A lower bound from overlapping impurity models for an acyclic C₁₄H₁₆ non-Kekulé diradical in the Hubbard model

The molecule is C₁₄H₁₆, with the SMILES [CH2]C(=C)C=CC=CC=CC=C([CH2])C=C. Its 14 carbons, numbered in that order, have one π orbital each, and the 13 bonds are 1–2–3, 4–5–…–12, 13–14, 2–4 and 11–13. The Hamiltonian is H = −t Σ hᵢⱼ + U Σ nᵢ↑nᵢ↓, where hᵢⱼ = Σσ (c†ᵢσ cⱼσ + h.c.) hops along a bond. Here t = 1 and U = 2, so energies are in units of t.

We bound E₀, the lowest energy of this finite lattice model with 14 π electrons, by writing H as small impurity models plus free electrons.

Bounds are rounded outwards (lower ones down, upper ones up). Gaps and their percentages come from the printed numbers.

The Hückel levels are ±2.024, ±1.932, ±1.655, ±1.234, ±0.803, ±0.518 and 0 (twice), so 14 free electrons leave an open shell, with two in the two orbitals at 0. The best determinant found, with Sᶻ = 1, gives −9.994 and a matrix-product state of bond dimension 320 gives E₀ ≤ −10.824. The difference, 0.830, serves as the correlation energy.

Let P be the spin-summed density matrix of free electrons at a temperature τ. For τ = 0.5, the best of seven tried for single atoms, the chemical potential is 0.00 and the occupations, each rounded from its full value, are 1.97, 1.96, 1.93, 1.84, 1.67, 1.48, 1.00 (×2), 0.52, 0.33, 0.16, 0.07, 0.04 and 0.03. In P, atom i is tied to just one other orbital, its bath fᵢ ∝ Σ Pᵢⱼcⱼ over j ≠ i. Since 2n↑n↓ = (n − 1)² + (n − 1), we take from H, for each atom, the two-orbital piece (nᵢ − 1)² − vΣσ(c†ᵢσfᵢσ + h.c.), with fᵢ normalized. What remains has no interaction, and the lowest energies of all the parts add up to a lower bound, although the fᵢ overlap. A piece's lowest energy is 0.5 − √(0.25 + 4v²). Below, fᵢ is row i of 100P, rounded and without its smallest entries, for the first of the equivalent atoms; v is tuned; and the slack is the piece's mean in the symmetry-averaged trial state less its bound.

atoms | fᵢ ∝ | v | energy ≥ | slack
1, 3 | 56c₂ − 9c₅ | 0.22 | −0.1661 | 0.106
2 | 56c₁ + 56c₃ + 46c₄ − 7c₆ | 0.98 | −1.5228 | 0.074
4 | 58c₅ + 46c₂ − 10c₇ | 0.38 | −0.4098 | 0.114
5 | 58c₄ + 55c₆ − 9c₁ − 9c₃ − 9c₈ | 0.59 | −0.7816 | 0.066
6 | 56c₇ + 55c₅ − 9c₉ − 7c₂ | 0.44 | −0.5122 | 0.113
7 | 56c₆ + 56c₈ − 10c₄ − 10c₁₀ | 0.54 | −0.6902 | 0.076
8 | 56c₇ + 55c₉ − 9c₅ − 8c₁₁ | 0.44 | −0.5122 | 0.111
9 | 58c₁₀ + 55c₈ − 10c₁₂ − 9c₆ − 7c₁₃ | 0.57 | −0.7449 | 0.069
10 | 58c₉ + 48c₁₁ − 10c₇ − 9c₁₄ | 0.39 | −0.4265 | 0.108
11 | 58c₁₂ + 48c₁₀ + 46c₁₃ − 8c₈ | 0.7 | −0.9867 | 0.076
12 | 58c₁₁ − 12c₁₄ − 10c₉ | 0.23 | −0.1795 | 0.088
13 | 67c₁₄ + 46c₁₁ − 7c₉ | 0.53 | −0.6721 | 0.043
14 | 67c₁₃ − 12c₁₂ − 9c₁₀ | 0.43 | −0.4948 | 0.028

The 14 pieces add up to at least −8.2655. H's one-body matrix less theirs has eigenvalues e = ±0.8142, ±0.6291, ±0.3734, ±0.1383, ±0.0188, ±0.0008 and 0 (twice), and the remainder is Σ e(n − 1) over those orbitals. With 14 electrons Σ e(n − 1) is at least −3.950, so E₀ ≥ −3.95 − 8.2655 = −12.2155. The 14 pieces' slacks add up to 1.178, which is 85% of the 1.3915 between this and the upper bound.

With P unrounded, τ sets how far the baths reach. A piece can also be a bond with its baths (orthogonalized to it and each other), any one-body terms and tuned shares of U. Each bound is found and verified in about 0.2 s for atoms and 0.7 s for bonds, and gaps are shares of the correlation energy.

τ | neighbours' share of Σ Pᵢⱼ², i ≠ j | E₀ ≥ from 14 atoms | gap | E₀ ≥ from 13 bonds | gap
0.1 | 89% | −12.549 | 208% | −11.623 | 96%
0.2 | 91% | −12.425 | 193% | −11.558 | 88%
0.3 | 94% | −12.288 | 176% | −11.462 | 77%
0.5 | 97% | −12.220 | 168% | −11.318 | 60%
0.7 | 99% | −12.300 | 178% | −11.268 | 53%
1 | 99.6% | −12.440 | 195% | −11.309 | 58%
2 | >99.9% | −12.627 | 217% | −11.395 | 69%

At τ = 0.7, the 14 connected triples with their baths (up to six orbitals, 30 s) give E₀ ≥ −11.084, a gap of 31%. Without baths, the bounds and gaps are −16.329 (663%) for atoms, −14.442 (436%) for bonds, −12.530 (206%) for triples and −11.397 (69%) for connected sets of four. At best, −11.084 ≤ E₀ ≤ −10.824. At other U, the best of those temperatures give:

U | best determinant | E₀ ≤ | τ | E₀ ≥ from atoms | gap | τ | E₀ ≥ from bonds | gap
0.5 | −14.680 | −14.743 | 0.1 | −15.098 | 563% | 0.2 | −14.878 | 214%
1 | −13.053 | −13.297 | 0.2 | −14.024 | 298% | 0.5 | −13.579 | 116%
4 | −6.062 | −7.414 | 1 | −9.422 | 149% | 1 | −7.949 | 40%
8 | −3.195 | −4.248 | 2 | −5.962 | 163% | 2 | −4.664 | 40%